A moment bootstrap for the attractive Hubbard model on the three-leg ladder at n = 4/9

Spin-½ electrons move on an infinite one-dimensional lattice with sites A, B and C in each cell. Each cell's bonds, with the far end's cell offset in brackets, are of three types:
  α (legs): A–A(1), C–C(1), with t = 1
  β (legs): B–B(1), with t = 1
  γ (rungs): A–B, B–C, with t = 1.5
Coordination numbers are 3 for A and C, and 4 for B.

  H = −Σ_bonds t T_ij + Σ_sites U d_i,

with T_ij = Σ_σ (c†_iσ c_jσ + h.c.), n_i = n_i↑ + n_i↓ and d_i = n_i↑ n_i↓. Here U = −6. There are n = 4/9 electrons per site, or 4/3 per cell, and e is the ground-state energy per site. Which families of operators raise the lower bound on e most?

Bounds on e are rounded outwards (lower ones down, upper ones up). Gaps and percentages come from the rounded bounds.

For any operators O_a, the matrix ⟨O_a† O_b⟩ is positive semidefinite. The expectation values (moments) of a ground state averaged over the symmetries of H obey this. So the least energy of all symmetric moments that do, and that have the given density, is a lower bound, which a sum of squares certifies. Sites are named by position, so B1 is site B of cell 1. The equations of motion
  [c↑(A1), H] = −[c↑(A0) + c↑(A2)] − 6 n↓(A1) c↑(A1) − 1.5 c↑(B1),
  [c↑(B1), H] = −[c↑(B0) + c↑(B2)] − 1.5 [c↑(A1) + c↑(C1)] − 6 n↓(B1) c↑(B1)
suggest which O to try.

Positive density matrices on single bonds, kept throughout, give e ≥ −2.5912. At that optimum the amplitudes g = ⟨c†_i↑ c_j↑⟩ around site B have Σg² = 2 × 0.257² + 2 × 0.218² ≈ 0.227, above Pauli's limit ⟨n↑⟩(1 − ⟨n↑⟩) = 0.299 × 0.701 ≈ 0.210. Operators are taken from windows: those of radius 0 to 3, counted in bonds, around the sites A0 B0 hold 2, 7, 13 and 19 sites. Taking as O every c_i and c†_i in the largest window gives −2.4578. That optimum has Σg² = 2 × 0.191² + 2 × 0.172² ≈ 0.132. The site is empty, spin up, spin down or doubly occupied with probabilities 0.681, 0.0375, 0.0375 and 0.244, for which Cauchy–Schwarz allows 0.0375(√0.681 + √0.244)² ≈ 0.065, so no state has these moments. Adding b_iσ = (2n_i,−σ − 1)c_iσ gives −2.0470. With windows of radius 0, 1, 2 and 3 this bound is −2.5912, −2.1007, −2.0535 and −2.0470.

Upper bounds come from trial states. Uncorrelated sites, filled at random so as to minimize just the on-site terms, have energy −4/3. A BCS state (on-site pair amplitudes up to 0.34) gives e ≤ −1.8718. Matrix-product states of bond dimension 16, 40 and 100 give e ≤ −1.9104, −1.9290 and −1.9324. A gap is the distance from a lower bound to −1.9324, relative to the energy −4/3 + 1.9324 ≈ 0.5991 gained over the uncorrelated sites.

Each round now tries every remaining family and keeps the best. One-site operators fill the window of radius 2, and the others that of radius 1, which has 8 bonds. Here a pair i, j is a bond; a triple i, j, k is any three connected sites; l is two bonds from i; ñ_i = n_i − 1; S is the spin. Adjoints and all spin components are included. The 4-site ρ is the density matrix of the sites A0 B0 A1 B1. A ground state also has ⟨[H, O]⟩ = 0, which is tried for number-conserving O of low degree whose equation needs no new moments. Trials above a size limit were skipped. Each entry is the rise of the rounded lower bound, in percent of the distance 0.1146 from −2.0470 to the upper bound, and 0 stands for anything under 0.05.
family | new moments at first | round 1 | round 2 | round 3 | round 4 | round 5 | round 6
{n_i, n_i², S_i, c†_i c_j} | 168 | 0 | 0.2 | 0 | 0.1 | 0.1 | not tried
{c_i c_i, c_i c_j} | 61 | 0 | 0.1 | 0.2 | 0.1 | 0.2 | 0.1
ñ_i c_j | 161 | 25.8 | kept | kept | kept | kept | kept
S_i c_j | 187 | 22.4 | 6.2 | 4.1 | kept | kept | kept
c†_i c_j c_j | 160 | 14.6 | 17.2 | kept | kept | kept | kept
S_i S_j | 30 | 0 | 0 | 0 | 0 | 0 | 0
S_i b_j | 187 | 3.8 | 2.4 | 1.0 | 1.3 | not tried | not tried
c†_i c_j c_k | 1346 | 7.1 | not tried | not tried | not tried | not tried | not tried
S_i c_l | 249 | 2.1 | 2.4 | 1.0 | 2.4 | kept | kept
S_i S_l | 45 | 0 | 0 | 0 | 0 | 0 | 0
4-site ρ | 478 | 10.8 | 2.7 | 1.7 | 1.7 | 1.7 | kept
⟨[H, O]⟩ = 0 | 0 | 1.9 | 1.0 | 0.2 | 1.6 | 1.2 | 1.1
Once S_i c_j is in, the gain from ⟨[H, O]⟩ = 0 grows from 0.2% to 1.6%. Most of what S_i c_j offered in round 1 is also supplied by ñ_i c_j. Most of what 4-site ρ offered in round 1 is also supplied by ñ_i c_j.

In the ladder each row adds to those above it. The last columns are some uncertified means at one optimum. Sums and limits use their unrounded values.
added | moments | largest matrix | seconds for this solve alone | lower bound | gap | d_i on A and C | d_i on B | T_ij on α | T_ij on β | T_ij on γ | Σg² | its Cauchy–Schwarz limit
bonds only | 30 | 4 | <0.1 | −2.5912 | 110% | 0.111 | 0.227 | 0.719 | 1.026 | 0.872 | 0.227 | 0.117
c_i | 52 | 19 | <0.1 | −2.4578 | 88% | 0.155 | 0.244 | 0.610 | 0.765 | 0.688 | 0.132 | 0.065
b_i | 102 | 38 | 0.1 | −2.0470 | 19% | 0.118 | 0.226 | 0.384 | 0.572 | 0.677 | 0.098 | 0.141
ñ_i c_j | 263 | 54 | 0.2 | −2.0174 | 14% | 0.115 | 0.221 | 0.372 | 0.611 | 0.666 | 0.102 | 0.151
c†_i c_j c_j | 473 | 70 | 0.4 | −1.9977 | 11% | 0.117 | 0.209 | 0.389 | 0.576 | 0.659 | 0.096 | 0.151
S_i c_j | 754 | 86 | 1 | −1.9930 | 10% | 0.117 | 0.209 | 0.388 | 0.572 | 0.655 | 0.095 | 0.150
S_i c_l | 1163 | 104 | 2 | −1.9902 | 9.6% | 0.119 | 0.208 | 0.387 | 0.567 | 0.653 | 0.093 | 0.150
4-site ρ | 1527 | 104 | 5 | −1.9882 | 9.3% | 0.119 | 0.206 | 0.390 | 0.564 | 0.651 | 0.093 | 0.149
⟨[H, O]⟩ = 0 | 1527 | 104 | 5 | −1.9869 | 9.1% | 0.114 | 0.209 | 0.388 | 0.583 | 0.658 | 0.097 | 0.155
A spin with four neighbours has Σ_j S_i·S_j ≥ −1.5. In the row 'c_i', site B holds a spin with probability 0.075, which allows −0.113, yet the sum is −0.225. The later rows respect this to 0.01 at that site.

From the bound −1.9869 after round 6, leaving out c_i costs 0.0820; b_i costs 0.0513; c†_i c_j c_j costs 0.0177; ñ_i c_j costs 0.0112; S_i c_j costs 0.0063; S_i c_l costs 0.0025; 4-site ρ costs 0.0019; ⟨[H, O]⟩ = 0 costs 0.0013.

The gap 0.0545 of the best bound splits among the terms of H by the difference of their uncertified means:
term | coefficient per site | mean in the bound | in the best trial state | part of the gap
d_i on A and C | −4 | 0.11442 | 0.10863 | 0.0232
d_i on B | −2 | 0.20904 | 0.23051 | −0.0429
T_ij on α bonds | −2/3 | 0.38818 | 0.30001 | 0.0588
T_ij on β bonds | −1/3 | 0.58336 | 0.52291 | 0.0202
T_ij on γ bonds | −1 | 0.65780 | 0.66264 | −0.0048

Result: −1.9869 ≤ e ≤ −1.9324, a gap of 9.1%. The best mean-field energy found, −1.8718, is too high by 0.0606 to 0.1151.